⁸⁸Ru in the p1/2–g9/2 shell model with a surface delta force

⁸⁸Ru is modelled as six protons and six neutrons outside an inert ⁷⁶Sr core, in the finite basis of the orbits 1p1/2 and 0g9/2 at ε = 0 and 0.9 MeV. They interact only through the surface delta force −4πA δ(Ω₁₂), with all radial integrals set to 1 and A = 0.2 MeV for pairs of isospin 0 and 0.3 MeV for isospin 1. Bound the ground-state energy E, the lowest of 49,452 levels.

After allowing for any numerical error, bounds are rounded outwards (lower ones down, upper ones up). Gaps come from the printed numbers.

Diagonal elements of the interaction V, in MeV:
p1/2–p1/2, J = 0, 1: −0.30, −0.20
p1/2–g9/2, J = 4, 5: −0.40, −0.22 (T = 0) and 0, −0.27 (T = 1)
g9/2–g9/2, J = 0…9: −1.50, −0.52, −0.36, −0.22, −0.19, −0.18, −0.11, −0.20, −0.06, −0.36
Between J = 0 pairs in p1/2, g9/2, V ≈ [−0.30, −0.67; −0.67, −1.50].

Average over all determinants of protons (p1/2)² (g9/2)⁴, neutrons (p1/2)² (g9/2)⁴. Pair counts times means of the unrounded V, isospin 0 then 1, are 3·(−0.2000) + 3·(−0.3000) for p1/2–p1/2, 8·(−0.3000) + 24·(−0.1500) for p1/2–g9/2 and 8.8·(−0.2727) + 19.2·(−0.1667) for g9/2–g9/2. With Σε = 7.2, this centroid, which E can't exceed, is about −5.90.

H is the sum over 66 pairs of V + (ε₁ + ε₂)/11, whose lowest eigenvalues, with their (J, T), are at least −1.666 (0⁺, 1), −0.522 (1⁺, 0), −0.319 (4⁻, 0) and −0.201 (2⁺, 1). So E ≥ 66·(−1.666) ≥ −109.96. By Yang's bound one pair state holds at most 12·14/(2·24) = 7/2 pairs, so filling the multiplets gives E ≥ (21/2)·(−1.666) + (21/2)·(−0.522) + (63/2)·(−0.319) + (27/2)·(−0.201) ≥ −35.74.

Minimizing ⟨H⟩ over two-body density matrices that obey necessary conditions gives a lower bound. Coupled to good angular momentum, the matrix has 18 entries. D, Q and G require ⟨O†O⟩ ≥ 0 for O = aa, a†a† and a†a, and T1 and T2 require ⟨O†O + OO†⟩ ≥ 0 for a†a†a† and a†a†a, in blocks labelled by the rank, parity and isospin of O. Where a row's optimum clearly violates a block not yet imposed, one is named.
conditions | blocks, largest size | E ≥ | gap | violated eigenvalue | time
D | 14, 2 | −109.945 | 1788% | G(1⁺, 0): −5.8 | 8 ms
DQ | 28, 2 | −109.801 | 1785% | G(1⁺, 0): −5.0 | 10 ms
DG | 38, 2 | −12.840 | 26% | Q(1⁺, 0): −0.25 | 20 ms
DQG | 52, 2 | −12.559 | 21% | T2(5/2⁺, 1/2): −0.27 | 30 ms
+T1 | 93, 5 | −12.375 | 17% | T2(5/2⁺, 1/2): −0.14 | 60 ms
+T2 | 140, 16 | −11.506 | 1.7% | – | 0.1 s
From above, Hartree–Fock (0.1 s) gives −8.189 and diagonalization in the better parity sector (24,916 states, 1 s) gives −11.412. So −11.506 ≤ E ≤ −11.412 MeV, with the lower bound from the +T2 row, whose own certificate isn't printed. Gaps to that upper bound are shares of 5.512 MeV, the trial state's gain below the centroid.

In the trial state, the DQG certificate's squares make up its gap of 1.147 MeV (G 54%, D 42%, Q 4%). Of its 24 G blocks, these matter most. Listed, from unrounded values, are the lowest eigenvalue at the DQ optimum, the MeV lost if the block is dropped, its squares' value in the trial state, and the main transitions in its leading square.
block | eigenvalue | loss | value | transitions
(0⁺, 1) | 2.33 | 5.7 | 0.004 | 78% g9/2→g9/2, 22% p1/2→p1/2
(1⁺, 1) | −1.33 | 1.9 | 0.43 | 80% g9/2→g9/2, 20% p1/2→p1/2
(3⁺, 0) | −5.00 | 1.2 | 0.01 | 100% g9/2→g9/2
(1⁺, 0) | −5.00 | 1.2 | 0.005 | 92% g9/2→g9/2, 8% p1/2→p1/2
(5⁺, 0) | −5.00 | 1.1 | 0.02 | 100% g9/2→g9/2
(7⁺, 0) | −5.00 | 0.87 | 0.04 | 100% g9/2→g9/2
(5⁻, 0) | −5.00 | 0.83 | 0.07 | 70% g9/2→p1/2, 30% p1/2→g9/2
(4⁻, 0) | −5.00 | 0.15 | 0.02 | 77% g9/2→p1/2, 23% p1/2→g9/2

The orbits' occupations (uncertified), and the number of pairs in the fullest J = 0 isotriplet, with I the total spin:
optimum | p1/2 | g9/2 | pairs | ⟨I²⟩
DQ | 2.00 | 10.00 | 66.00 | −2490.0
DQG | 3.00 | 9.00 | 4.40 | 0.0
+T1 | 3.17 | 8.83 | 4.35 | 0.0
+T2 | 3.33 | 8.67 | 4.14 | 0.7
Hartree–Fock | 4.00 | 8.00 | 3.00 | 32.0
diagonalization | 3.33 | 8.67 | 4.17 | 0

With ⟨H⟩ ≤ −11.41 added, the last rung proves that the lowest state has, on average, 2.90 to 3.66 nucleons in p1/2 and 8.34 to 9.10 in g9/2. So p1/2 holds at least 0.34 fewer than the 4 of simple filling.